A particle in a wavy disc with the harmonics 2 and 6

A hard wall follows (ρ cos t, ρ sin t), with ρ = 1 + 0.15 cos 2t − 0.05 cos 6t. Bound the lowest eigenvalue λ of the continuum −∇² inside.

Bounds, including those on the sums u and v, are rounded outwards (lower ones down, upper ones up). Percentages come from the printed bounds.

The area is 1.0125π, so Faber–Krahn gives λ ≥ 5.711. In polar coordinates, these two sums solve −∇²ψ = k²ψ exactly, for k = 2.42 and 2.51:

u = J₀(2.42r) + 0.45 J₂(2.42r) cos 2θ + 0.13 J₄(2.42r) cos 4θ − 21 J₆(2.42r) cos 6θ + 260 J₈(2.42r) cos 8θ
v = J₀(2.51r) + 0.41 J₂(2.51r) cos 2θ + 0.38 J₄(2.51r) cos 4θ − 17 J₆(2.51r) cos 6θ + 190 J₈(2.51r) cos 8θ

Along the part of the wall that symmetry doesn't repeat, with each term rounded to four decimals and left out if that gives zero:

t | r | u on the wall | v on the wall
0° | 1.100 | −0.1255 + 0.2096 + 0.0118 − 0.1254 + 0.0521 = 0.0226 | −0.1688 + 0.1947 + 0.0388 − 0.1239 + 0.0502 = −0.0090
7.5° | 1.110 | −0.1358 + 0.2035 + 0.0105 − 0.0929 + 0.0278 = 0.0131 | −0.1788 + 0.1888 + 0.0345 − 0.0918 + 0.0268 = −0.0205
15° | 1.130 | −0.1574 + 0.1842 + 0.0064 − 0.0319 = 0.0013 | −0.1996 + 0.1704 + 0.0211 − 0.0307 = −0.0388
22.5° | 1.141 | −0.1693 + 0.1511 + 0.1085 − 0.0689 = 0.0214 | −0.2109 + 0.1396 + 0.1070 − 0.0663 = −0.0306
30° | 1.125 | −0.1523 + 0.1061 − 0.0063 + 0.1418 − 0.0309 = 0.0584 | −0.1947 + 0.0982 − 0.0208 + 0.1399 − 0.0297 = −0.0071
37.5° | 1.074 | −0.0966 + 0.0534 − 0.0095 + 0.0778 + 0.0217 = 0.0468 | −0.1408 + 0.0498 − 0.0311 + 0.0770 + 0.0210 = −0.0241
45° | 1.000 | −0.0079 − 0.0086 + 0.0251 = 0.0086 | −0.0533 − 0.0284 + 0.0243 = −0.0574
52.5° | 0.926 | 0.0880 − 0.0469 − 0.0057 − 0.0340 + 0.0069 = 0.0083 | 0.0427 − 0.0444 − 0.0190 − 0.0338 + 0.0067 = −0.0478
60° | 0.875 | 0.1567 − 0.0851 − 0.0027 − 0.0349 − 0.0045 = 0.0295 | 0.1124 − 0.0808 − 0.0090 − 0.0348 − 0.0044 = −0.0166
67.5° | 0.859 | 0.1793 − 0.1177 − 0.0222 − 0.0078 = 0.0316 | 0.1355 − 0.1119 − 0.0221 − 0.0075 = −0.0060
75° | 0.870 | 0.1634 − 0.1465 + 0.0027 − 0.0043 = 0.0153 | 0.1193 − 0.1391 + 0.0088 − 0.0042 = −0.0152
82.5° | 0.890 | 0.1356 − 0.1678 + 0.0050 + 0.0273 + 0.0051 = 0.0052 | 0.0910 − 0.1591 + 0.0166 + 0.0272 + 0.0050 = −0.0193
90° | 0.900 | 0.1226 − 0.1758 + 0.0060 + 0.0410 + 0.0112 = 0.0050 | 0.0778 − 0.1666 + 0.0199 + 0.0408 + 0.0108 = −0.0173

A fine grid with a bound on the second derivative proves u ≥ 0.0012 and v ≤ −0.0057 on the whole wall. As v(0) = 1, a nodal domain of v lies inside, so λ ≤ 2.51² = 6.3001. If u were negative somewhere inside, that nodal domain would have the level 2.42², and so by Faber–Krahn an area of at least 0.9874π. For r ≤ 0.2, |Jₘ(x)| ≤ (x/2)ᵐ/m! gives u ≥ J₀(0.484) − 0.014 > 0. The remaining area 0.9725π is too small. So u is positive, and by Barta λ ≥ 2.42² = 5.8564. Linear programs for the coefficients, which must leave a margin for the gaps in the grid, give:

highest order | lower | upper | gap/upper | time
0 | 4.43 | 7.85 | 44% | 0.2 s
2 | 5.39 | 6.63 | 19% | 0.2 s
4 | 5.44 | 6.54 | 17% | 0.3 s
8 | 5.88 | 6.24 | 5.8% | 0.5 s
14 | 6.00 | 6.11 | 1.8% | 0.6 s
22 | 6.040 | 6.065 | 0.41% | 0.7 s
34 | 6.044 | 6.060 | 0.26% | 1.1 s

The best lower bound, 6.044, beats Faber–Krahn by 5.8%.